Is the CCSD density matrix that of any state? Carbon trioxide (CO₃) with C–O2 and C–O3 at 1.9 Å, (12e, 11o)

The model geometry is planar C2v, with these bond lengths in Å: C–O1 1.16; C–O2, C–O3 1.31; O2–O3 1.47. From there C–O2 and C–O3 are set to 1.9 Å, with the other exactly given coordinates fixed. H is the Coulomb Hamiltonian of 12 electrons in the 11 natural orbitals of a ¹A₁ CASSCF/def2-SVP solution, with 9 inner orbitals (5 a₁, 1 a₂, 3 b₂) kept full. This finite model is defined by its integrals in double precision, and its lower bounds say nothing about the continuum.

Orbitals (C2v labels; main atomic weights):
1 (b₁): π(O2–O3); O2/O3 2p 99%
2 (a₁): σ(C–O1); O1 2p 65%, C 2s 20%
3 (b₁): π(C–O1); O1 2p 67%, C 2p 32%
4 (a₁): σ(C–O, O–O); O2/O3 2p 69%, C 2s 15%
5 (a₁): σ(O2–O3); O2/O3 2p 73%, C 2s 15%
6 (b₂): mixed; O2/O3 2p 80%, C 2p 15%
7 (a₁): σ*(C–O2, C–O3); O2/O3 2p 55%, C 2s 29%
8 (b₂): σ*(O2–O3); O2/O3 2p 78%, C 2p 12%
9 (b₂): σ*(C–O, O–O); C 2p 48%, O2/O3 2p 31%
10 (b₁): π*(C–O1); C 2p 64%, O1 2p 31%
11 (a₁): σ*(C–O1); C 2p 36%, O1 2p 19%, O1 2s 16%, non-valence 13%

The determinant Φ with occupations |22222200000⟩ lies at −261.8182 hartree. E is H's lowest singlet eigenvalue, in millihartree (mEh) from there, and −E will be called the correlation energy. Which positivity conditions do the CCSD moments break, and does that take the CCSD energy below E?

Energy bounds are rounded outwards (lower ones down, upper ones up), and the Hartree–Fock, MP2, CCSD and CCSD(T) energies towards E. The bounds' gaps, and the percentages that follow, come from the printed numbers.

⟨H⟩ is linear in the one- and two-electron density matrices (the moments), so its minimum under conditions that every state obeys is a lower bound, here certified in interval arithmetic. The minimizing moments are called the optimum. With annihilators a, occupations n = a†a and their total N, ⟨B†B⟩ ≥ 0 for any linear combination B of monomials aa (D), a†a† (Q) or a†a (G). For aaa (T1) or a†aa (T2), the three-electron terms cancel in ⟨B†B + BB†⟩ ≥ 0. The moments are spin-invariant, and obey the sum rules ⟨X(N − 12)⟩ = ⟨XS_z⟩ = 0 for X = 1 or a†a.

Full CI (15,548 ¹A₁ functions) gives a state Ψ with the leading weights |22222200000⟩ 0.677, |22222020000⟩ 0.156, |22212110100⟩ 0.029, |22221111000⟩ 0.024, |22022200020⟩ 0.015, |22221110100⟩ 0.012. Ψ proves E ≤ −301.90 and is numerically exact, so a lower bound's gap to that is its own slack. MP2, CCSD (iterated from the CISD amplitudes) and CCSD(T) are floating-point values for the same H, on the restricted Hartree–Fock solution that Φ relaxes to. Its HOMO–LUMO gap is 0.40 hartree. In mEh from Φ, it lies at −2.16, MP2 at −231.29, CCSD at −291.11 and CCSD(T) at −300.31.

The CCSD moments are symmetrized matrix elements between its left (Λ) and right states. They obey the sum rules and give its energy, but since the two states differ, squares need not be positive. Like the optima, they are uncertified. In this selection, n with no arrow counts both spins, and S is an orbital's spin.
rounded mean of | Ψ | CCSD | DQG+T1+T2 | DQG
n₁ | 1.997 | 1.998 | 1.997 | 1.992
n₂ | 1.982 | 1.983 | 1.981 | 1.975
n₃ | 1.944 | 1.945 | 1.942 | 1.925
n₄ | 1.915 | 1.918 | 1.911 | 1.904
n₅ | 1.896 | 1.900 | 1.892 | 1.882
n₆ | 1.562 | 1.602 | 1.559 | 1.499
n₇ | 0.447 | 0.407 | 0.449 | 0.513
n₈ | 0.100 | 0.095 | 0.105 | 0.119
n₉ | 0.080 | 0.078 | 0.083 | 0.090
n₁₀ | 0.060 | 0.056 | 0.062 | 0.078
n₁₁ | 0.017 | 0.016 | 0.018 | 0.022
a†₇↑a†₇↓a₆↓a₆↑ | −0.354 | −0.346 | −0.352 | −0.360
a†₁₀↑a†₁₀↓a₃↓a₃↑ | −0.141 | −0.142 | −0.142 | −0.154
a†₈↑a†₈↓a₅↓a₅↑ | −0.117 | −0.121 | −0.118 | −0.142
S₇·S₉ | −0.026 | −0.029 | −0.025 | −0.024
S₅·S₆ | −0.024 | −0.027 | −0.024 | −0.031

An eigenvalue is the least value of a condition's mean square over B with coefficients of norm 1. For the CCSD moments:
condition | eigenvalue | its operator B
D | −0.0020 | 0.59 a₈↓a₈↑ + 0.58 a₉↓a₉↑ − 0.44 a₇↓a₇↑ − 0.20 a₉↓a₈↑ + 0.20 a₉↑a₈↓ + …
Q | −0.0026 | 0.71 a†₆↑a†₆↓ − 0.53 a†₅↑a†₅↓ − 0.35 a†₄↑a†₄↓ + 0.28 a†₇↑a†₇↓ + …
G | −0.0064 | 0.46 a†₆↑a₇↑ + 0.46 a†₆↓a₇↓ − 0.37 a†₅↑a₈↑ − 0.37 a†₅↓a₈↓ − 0.27 a†₄↑a₈↑ + …
T1 | −0.0022 | 0.78 a₉↑a₆↓a₆↑ − 0.36 a₈↑a₆↓a₆↑ + 0.31 a₉↑a₇↓a₇↑ + 0.15 a₇↑a₆↓a₄↑ − 0.14 a₇↑a₆↓a₅↑ + …
T2 | −0.011 | 0.47 a†₆↓a₇↓a₇↑ − 0.44 n₇↓a₆↑ − 0.39 n₇↑a₆↑ + 0.31 n₆↓a₆↑ − 0.21 n₉↑a₆↑ + …

CCSD violates D, for example on orbitals 7 [σ*(C–O2, C–O3)], 8 [σ*(O2–O3)] and 9 [σ*(C–O, O–O)]. Take B₁ = a₉↑a₇↑ and B₂ = a₈↑a₇↑.
rounded mean of | Ψ | CCSD
B₁†B₁ = n₇↑n₉↑ | 0.00801 | 0.00272
B₂†B₂ = n₇↑n₈↑ | 0.01235 | 0.00063
B₁†B₂ = n₇↑a†₉↑a₈↑ | 0.00144 | −0.00163
In the last column the cross term's size exceeds the Cauchy–Schwarz limit √(0.00272×0.00063) = 0.00131. For B = B₁ + 2B₂, ⟨B†B⟩ = 0.00272 + 4×0.00063 − 4×0.00163 = −0.00128, against 0.06317 in Ψ.

CCSD violates Q, for example on orbitals 6 [mixed], 7 [σ*(C–O2, C–O3)] and 9 [σ*(C–O, O–O)]. Take B₁ = a†₉↑a†₉↓, B₂ = a†₇↑a†₇↓ and B₃ = a†₆↑a†₆↓.
rounded mean of | Ψ | CCSD
B₁†B₁ = (1−n₉↑)(1−n₉↓) = 1 − n₉↑ − n₉↓ + n₉↑n₉↓ | 0.9299 | 0.9290
B₂†B₂ = (1−n₇↑)(1−n₇↓) = 1 − n₇↑ − n₇↓ + n₇↑n₇↓ | 0.7359 | 0.7541
B₃†B₃ = (1−n₆↑)(1−n₆↓) = 1 − n₆↑ − n₆↓ + n₆↑n₆↓ | 0.1808 | 0.1583
B₁†B₂ = a₉↓a₉↑a†₇↑a†₇↓ = a†₇↑a†₇↓a₉↓a₉↑ | 0.0248 | 0.0234
B₁†B₃ = a₉↓a₉↑a†₆↑a†₆↓ = a†₆↑a†₆↓a₉↓a₉↑ | −0.0488 | −0.0419
B₂†B₃ = a₇↓a₇↑a†₆↑a†₆↓ = a†₆↑a†₆↓a₇↓a₇↑ | −0.3544 | −0.3457
For B = B₁ + 9B₂ + 20B₃, the last column gives ⟨B†B⟩ = 0.9290 + 81×0.7541 + 400×0.1583 + 18×0.0234 − 40×0.0419 − 360×0.3457 = −0.3757, against 3.7682 in Ψ.

CCSD violates G, for example on orbitals 4 [σ(C–O, O–O)], 5 [σ(O2–O3)], 6 [mixed], 7 [σ*(C–O2, C–O3)] and 8 [σ*(O2–O3)]. Take B₁ = a†₈↓a₆↓, B₂ = a†₅↑a₇↑ and B₃ = a†₄↑a₇↑.
rounded mean of | Ψ | CCSD
B₁†B₁ = n₆↓(1−n₈↓) = n₆↓ − n₆↓n₈↓ | 0.75097 | 0.76356
B₂†B₂ = (1−n₅↑)n₇↑ = n₇↑ − n₅↑n₇↑ | 0.02666 | 0.01766
B₃†B₃ = (1−n₄↑)n₇↑ = n₇↑ − n₄↑n₇↑ | 0.02422 | 0.01711
B₁†B₂ = a†₆↓a₈↓a†₅↑a₇↑ = a†₅↑a†₆↓a₈↓a₇↑ | −0.07711 | −0.08400
B₁†B₃ = a†₆↓a₈↓a†₄↑a₇↑ = a†₄↑a†₆↓a₈↓a₇↑ | 0.01181 | 0.00850
B₂†B₃ = −n₇↑a†₄↑a₅↑ | −0.00995 | −0.01342
For B = B₁ + 9B₂ + 6B₃, the last column gives ⟨B†B⟩ = 0.76356 + 81×0.01766 + 36×0.01711 − 18×0.08400 + 12×0.00850 − 108×0.01342 = −0.04938, against 1.46149 in Ψ.

CCSD violates T1, for example on orbitals 1 [π(O2–O3)], 5 [σ(O2–O3)], 6 [mixed], 7 [σ*(C–O2, C–O3)] and 8 [σ*(O2–O3)]. Take B₁ = a₆↑a₅↓a₁↑, B₂ = a₆↓a₅↑a₁↑, B₃ = a₈↓a₇↑a₁↑ and B₄ = a₈↑a₇↓a₁↑ (braces are anticommutators).
rounded mean of | Ψ | CCSD
{B₁†, B₁} = n₁↑n₅↓n₆↑ + (1−n₁↑)(1−n₅↓)(1−n₆↑) = 1 − n₁↑ − n₅↓ − n₆↑ + n₁↑n₅↓ + n₁↑n₆↑ + n₅↓n₆↑ | 0.7553 | 0.7701
{B₂†, B₂} = n₁↑n₅↑n₆↓ + (1−n₁↑)(1−n₅↑)(1−n₆↓) | 0.7553 | 0.7701
{B₃†, B₃} = n₁↑n₇↑n₈↓ + (1−n₁↑)(1−n₇↑)(1−n₈↓) | 0.0246 | 0.0148
{B₄†, B₄} = n₁↑n₇↓n₈↑ + (1−n₁↑)(1−n₇↓)(1−n₈↑) | 0.0246 | 0.0148
{B₁†, B₂} = [n₁↑ + (1−n₁↑)]a†₅↓a†₆↑a₆↓a₅↑ = a†₅↓a†₆↑a₆↓a₅↑ | −0.0160 | −0.0180
{B₁†, B₃} = [n₁↑ + (1−n₁↑)]a†₅↓a†₆↑a₈↓a₇↑ = a†₅↓a†₆↑a₈↓a₇↑ | 0.0712 | 0.0682
{B₁†, B₄} = [n₁↑ + (1−n₁↑)]a†₅↓a†₆↑a₈↑a₇↓ = a†₅↓a†₆↑a₈↑a₇↓ | −0.0771 | −0.0840
{B₂†, B₃} = [n₁↑ + (1−n₁↑)]a†₅↑a†₆↓a₈↓a₇↑ = a†₅↑a†₆↓a₈↓a₇↑ | −0.0771 | −0.0840
{B₂†, B₄} = [n₁↑ + (1−n₁↑)]a†₅↑a†₆↓a₈↑a₇↓ = a†₅↑a†₆↓a₈↑a₇↓ | 0.0712 | 0.0682
{B₃†, B₄} = [n₁↑ + (1−n₁↑)]a†₇↑a†₈↓a₈↑a₇↓ = a†₇↑a†₈↓a₈↑a₇↓ | −0.0118 | −0.0138
For B = B₁ − B₂ − 5B₃ + 5B₄, the last column gives ⟨B†B + BB†⟩ = 0.7701 + 0.7701 + 25×0.0148 + 25×0.0148 + 2×0.0180 − 10×0.0682 − 10×0.0840 − 10×0.0840 − 10×0.0682 + 50×0.0138 = −0.0378, against 0.3966 in Ψ.

CCSD violates T2, for example on orbitals 1 [π(O2–O3)], 6 [mixed], 7 [σ*(C–O2, C–O3)] and 9 [σ*(C–O, O–O)]. Take B₁ = a†₁↓a₉↓a₉↑, B₂ = a†₁↓a₇↓a₇↑ and B₃ = a†₁↓a₆↓a₆↑.
rounded mean of | Ψ | CCSD
{B₁†, B₁} = (1−n₁↓)n₉↑n₉↓ + n₁↓(1−n₉↑)(1−n₉↓) = n₁↓ − n₁↓n₉↑ − n₁↓n₉↓ + n₉↑n₉↓ | 0.9291 | 0.9285
{B₂†, B₂} = (1−n₁↓)n₇↑n₇↓ + n₁↓(1−n₇↑)(1−n₇↓) | 0.7355 | 0.7537
{B₃†, B₃} = (1−n₁↓)n₆↑n₆↓ + n₁↓(1−n₆↑)(1−n₆↓) | 0.1814 | 0.1590
{B₁†, B₂} = [(1−n₁↓) + n₁↓]a†₉↑a†₉↓a₇↓a₇↑ = a†₉↑a†₉↓a₇↓a₇↑ | 0.0248 | 0.0234
{B₁†, B₃} = [(1−n₁↓) + n₁↓]a†₉↑a†₉↓a₆↓a₆↑ = a†₉↑a†₉↓a₆↓a₆↑ | −0.0488 | −0.0419
{B₂†, B₃} = [(1−n₁↓) + n₁↓]a†₇↑a†₇↓a₆↓a₆↑ = a†₇↑a†₇↓a₆↓a₆↑ | −0.3544 | −0.3457
For B = B₁ + 10B₂ + 22B₃, the last column gives ⟨B†B + BB†⟩ = 0.9285 + 100×0.7537 + 484×0.1590 + 20×0.0234 − 44×0.0419 − 440×0.3457 = −0.2291, against 4.6895 in Ψ.

The lower bounds L are:
conditions | L | gap over −E | seconds
DQ | −3883.98 | 1187% | 0.7
DQG | −345.78 | 15% | 0.7
DQG+T1 | −322.88 | 6.9% | 2.7
DQG+T1+T2 | −305.39 | 1.2% | 22
Each comes with an identity ⟨H⟩ − L = a sum of squares, which holds for any moments that obey the sum rules. Split by condition, the certificates found give, in mEh:
certificate | moments | D | Q | G | T1 | T2 | rounding | ⟨H⟩ − L
DQ | Ψ | 250.96 | 3331.11 | – | – | – | 0.01 | 3582.08
DQ | CCSD | 248.83 | 3344.04 | – | – | – | 0.00 | 3592.87
DQG | Ψ | 5.16 | 5.14 | 33.56 | – | – | 0.02 | 43.88
DQG | CCSD | 4.90 | 5.49 | 44.27 | – | – | 0.01 | 54.67
DQG+T1 | Ψ | 0.52 | 1.14 | 10.35 | 8.96 | – | 0.01 | 20.98
DQG+T1 | CCSD | 0.45 | 0.97 | 20.81 | 9.54 | – | 0.00 | 31.77
DQG+T1+T2 | Ψ | 0.03 | 0.07 | 1.04 | 0.04 | 2.31 | 0.00 | 3.49
DQG+T1+T2 | CCSD | 0.02 | 0.07 | 5.33 | 0.03 | 8.83 | 0.00 | 14.28

CCSD is at least 10.79 mEh above E (about 3.6% of −E), although no state has its moments. CCSD(T) is at least 1.59 mEh above E (about 0.53% of −E). MP2 is at least 70.61 mEh above E (about 23% of −E).